Rn⁴³⁺ with a weaker or stronger exclusion principle

Rn⁴³⁺ (technetium-like radon) has 43 electrons and a fixed nucleus, with H = Σᵢ(−½∇ᵢ² − 86/rᵢ) + W (continuum, nonrelativistic, atomic units), where W sums 1/rᵢⱼ over 903 pairs. Suppose that the electrons were fermions with g spin states: g = 2 is the real case, and g = 43 has the same lowest energy as bosons. Bound the lowest energy E(g) for g = 1, 2, 3, 4, 8 and 43.

Bounds on energies and on their ratios are rounded outwards (lower ones down, upper ones up). Gaps and percentages come from the printed numbers.

Without W, shell n holds gn² particles at −3698/n²:

g | shell populations | Σ 1/(2n²) | E(g) ≥
1 | 1, 4, 9, 16, 13 | 113/50 | −16715
2 | 2, 8, 18, 15 | 111/32 | −25655
3 | 3, 12, 27, 1 | 145/32 | −33514
4 | 4, 16, 23 | 95/18 | −39035
8 | 8, 32, 3 | 49/6 | −60401
43 | 43 | 43/2 | −159014

Smearing the 43 electrons to Gaussians of width s lowers their repulsion, and their difference from a screening charge (charges q shaped like exp(−r²/a²)) has a positive Coulomb energy. Dropping that square gives Onsager's inequality W ≥ Σᵢu(rᵢ) − D, with u(r) = maxₛ[Σq erf(r/√(a² + s²))/r − 1/(√(2π)s)] and D = ΣΣqq′/√(π(a² + a′²)). That leaves independent electrons, whose lowest levels we add up. This holds for every g, with g(2l + 1) places in each level of −½∇² − 86/r + u.

For g = 1, (q, a) = (1.7, 0.027), (5.7, 0.076), (15.7, 0.19), (19.7, 0.45) gives D ≤ 2936.75 and, per electron, the lower bounds 1s −3444.28, 2s −712.34, 2p³ −703.41, 3s −249.01, 3p³ −243.67, 3d⁵ −233.09, 4s −112.18, 4p³ −109.19, 4d⁵ −103.36, 4f⁷ −95.15, 5s −61.24, 5p³ −59.62, 5d⁵ −56.52, 5f⁴ −52.29, so E(1) ≥ −10766.78 − 2936.75 ≥ −13704. Hartree–Fock for 1s 2s 2p³ 3s 3p³ 3d⁵ 4s 4p³ 4d⁵ 4f⁷ 5s 5p³ 5d⁵ 5f⁴ gives E(1) ≤ −13565.

For g = 2, (q, a) = (1.7, 0.017), (5.7, 0.047), (16.2, 0.12), (19.3, 0.3) gives D ≤ 4618.97 (the unrounded sum of self-energies near 67.8, 276, 872, 495 and cross terms near 219, 256, 123, 808, 409, 1092) and, per electron, the lower bounds 1s² −3307.45, 2s² −630.70, 2p⁶ −612.80, 3s² −209.52, 3p⁶ −200.90, 3d¹⁰ −184.63, 4s² −95.64, 4p⁶ −91.68, 4d⁷ −84.45, so E(2) ≥ −16356.35 − 4618.97 ≥ −20976. Hartree–Fock for [Kr] 4d⁷ gives E(2) ≤ −20684.

For g = 3, (q, a) = (2.4, 0.015), (8.5, 0.048), (22.5, 0.13), (9.6, 0.23) gives D ≤ 6374.94 and, per electron, the lower bounds 1s³ −3195.21, 2s³ −567.61, 2p⁹ −542.92, 3s³ −181.78, 3p⁹ −171.00, 3d¹⁵ −150.90, 4s −86.41, so E(3) ≥ −20608.99 − 6374.94 ≥ −26984. Hartree–Fock for 1s³ 2s³ 2p⁹ 3s³ 3p⁹ 3d¹⁵ 4s gives E(3) ≤ −26540.

For g = 4, (q, a) = (3, 0.014), (11.6, 0.047), (12.7, 0.12), (15.7, 0.19) gives D ≤ 7228.90 and, per electron, the lower bounds 1s⁴ −3119.58, 2s⁴ −541.85, 2p¹² −511.25, 3s⁴ −175.82, 3p¹² −164.25, 3d⁷ −144.29, so E(4) ≥ −24465.03 − 7228.90 ≥ −31694. Hartree–Fock for 1s⁴ 2s⁴ 2p¹² 3s⁴ 3p¹² 3d⁷ gives E(4) ≤ −31147.

For g = 8, (q, a) = (2.8, 0.0097), (4.9, 0.02), (26.5, 0.061), (8.7, 0.14) gives D ≤ 12183.75 and, per electron, the lower bounds 1s⁸ −2834.11, 2s⁸ −433.80, 2p²⁴ −385.94, 3s³ −151.46, so E(8) ≥ −35860.22 − 12183.75 ≥ −48044. Hartree–Fock for 1s⁸ 2s⁸ 2p²⁴ 3s³ gives E(8) ≤ −47025.

For g = 43, (q, a) = (4.8, 0.0071), (22.8, 0.015), (15.3, 0.03) gives D ≤ 40098.07 (the unrounded sum of self-energies near 1295, 13826, 3113 and cross terms near 7441, 2688, 11736) and, per electron, the lower bounds 1s⁴³ −1822.05, so E(43) ≥ −78348.15 − 40098.07 ≥ −118447. Hartree–Fock for 1s⁴³ gives E(43) ≤ −114712. By hand, 43 copies of exp(−ζr) with ζ = 86 − 5 × 42/16 = 72.875 give −43ζ²/2 ≤ −114181.

Each gap, split by evaluating the steps in the determinant, against its exchange and self-interaction energy X (uncertified):

g | gap | gap/upper bound's size | smearing loss | dropped square | the rest | X | gap/X
1 | 139 | 1.0% | 52 | 85 | 2 | 247 | 0.56
2 | 292 | 1.4% | 128 | 161 | 3 | 309 | 0.94
3 | 444 | 1.7% | 201 | 240 | 3 | 368 | 1.2
4 | 547 | 1.8% | 248 | 296 | 3 | 392 | 1.4
8 | 1019 | 2.2% | 449 | 563 | 7 | 515 | 2.0
43 | 3735 | 3.3% | 1501 | 2204 | 30 | 953 | 3.9

Thomas–Fermi theory would make E proportional to g^(2/3), which ratios of the bounds can test.

g | (g/2)^(2/3) | E(g)/E(2), certified | that scaling is
1 | 0.630 | 0.646 to 0.663 | too small
3 | 1.310 | 1.265 to 1.305 | too large
4 | 1.587 | 1.484 to 1.533 | too large
8 | 2.520 | 2.241 to 2.323 | too large
43 | 7.732 | 5.468 to 5.727 | too large

So the exclusion principle costs Rn⁴³⁺ between 93736 and 97763 hartree.